First stop band for sound in a laminate of four layers

Longitudinal waves cross an infinite laminate of period 1, obeying −(p u′)′ = λ w u with λ = (2πν)². Its layers have thicknesses d = 0.4, 0.4, 0.1 and 0.1, moduli p = 5, 10, 1 and 5, and densities w = 3, 3, 8 and 8. Bound the frequencies ν₁ and ν₂ at the edges of the first gap.

Bounds are rounded outwards (lower ones down, upper ones up). Percentages come from the printed numbers, and those after “at least” are rounded down.

The edges are the two lowest antiperiodic eigenvalues λⱼ = 1/xⱼ, and by Hadamard's theorem the period's transfer matrix has (2 + tr T)/4 = Π(1 − λxⱼ). A layer with r = d/p, m = wd and φ² = λrm multiplies (u, pu′) by [[cos φ, r sin φ/φ], [−λm sin φ/φ, cos φ]]. The running product T is a power series with exact rational coefficients, shown here cut short and rounded:

through layer | r | m | T₁₁ | T₁₂ | T₂₁ | T₂₂
1 | 0.08 | 1.2 | 1 − 0.048λ + 0.000384λ² | 0.08 − 0.00128λ | −1.2λ + 0.0192λ² | 1 − 0.048λ + 0.000384λ²
2 | 0.04 | 1.2 | 1 − 0.12λ + 0.002784λ² | 0.12 − 0.00544λ | −2.4λ + 0.1152λ² | 1 − 0.168λ + 0.003936λ²
3 | 0.1 | 0.8 | 1 − 0.4λ + 0.022571λ² | 0.22 − 0.028373λ | −3.2λ + 0.31787λ² | 1 − 0.304λ + 0.016555λ²
4 | 0.02 | 0.8 | 1 − 0.472λ + 0.032309λ² | 0.24 − 0.036267λ | −4λ + 0.6656λ² | 1 − 0.488λ + 0.042165λ²

The full, unrounded product has
(2 + tr T)/4 ≈ 1 − 0.24 λ + 0.0186187 λ² − 0.000556732 λ³ + 8.82184×10⁻⁶ λ⁴ − 8.66208×10⁻⁸ λ⁵ + …

The xⱼ are the Green's operator's eigenvalues, all positive, and Newton's identities give its traces sₙ = Σ xⱼⁿ:
s₁ = Σr Σm/4 = 0.24×4/4 = 0.24
s₂ ≈ 0.24 s₁ − 0.0186187 × 2 ≈ 0.0203626
s₃ ≈ 0.24 s₂ − 0.0186187 s₁ + 0.000556732 × 3 ≈ 0.00208873
s₄ ≈ 0.24 s₃ − 0.0186187 s₂ + 0.000556732 s₁ − 8.82184×10⁻⁶ × 4 ≈ 0.000220498
s₅ ≈ 0.24 s₄ − 0.0186187 s₃ + 0.000556732 s₂ − 8.82184×10⁻⁶ s₁ + 8.66208×10⁻⁸ × 5 ≈ 2.36825×10⁻⁵

Since x₁ ≤ s₁, ν₁ ≥ 0.324 (Lyapunov, Krein). The ratio sₙ/sₙ₋₁ bounds x₁ from below, being a weighted mean of the xⱼ. Likewise the roots of (s₃ − xs₂)(s₅ − xs₄) = (s₄ − xs₃)² are Ritz values, and bound x₁ and x₂ from below. From these s₂ to s₅, x² − 0.17052x + 0.0066629 ≈ 0, so x₁ ≥ 0.10988 and x₂ ≥ 0.0606. Each leaves less of s₅ for the other: x₁⁵ + x₂⁵ ≤ s₅, with x₂ ≤ x₁, gives x₁ ≤ 0.11799 and x₂ ≤ 0.0949. The exact traces confirm all four. Without rounding, in terms of ν = 1/(2π√x), and ending at other traces, against a true gap of about 0.07793 (uncertified, from the roots of 2 + tr T):

last trace | ν₁ | ν₂ | share of the gap proved
1 | ≥ 0.324 | ≥ 0.459 | none
2 | [0.421, 0.547] | ≥ 0.501 | none
3 | [0.445, 0.497] | ≥ 0.502 | 6.42%
4 | [0.455, 0.489] | [0.507, 1.354] | 23.1%
5 | [0.463, 0.481] | [0.516, 0.647] | 44.9%
6 | [0.4696, 0.4725] | [0.538, 0.559] | 84.0%
7 | [0.47072, 0.47100] | [0.5473, 0.5500] | 97.9%
8 | [0.470832, 0.470856] | [0.54859, 0.54891] | 99.7%
9 | [0.4708417, 0.4708438] | [0.548753, 0.548791] | 99.97%

Nine traces take 23 ms and forbid 0.4708438 < ν < 0.548753, a band 15% as wide as its central frequency. By their upper bounds, the two edges supply at least 47% and 35% of s₁, and 71% and 28% of s₃. The travel time is Σ√(rm) ≈ 0.310 + 0.219 + 0.283 + 0.126, so Bragg's condition gives ν ≈ 0.533, inside the gap.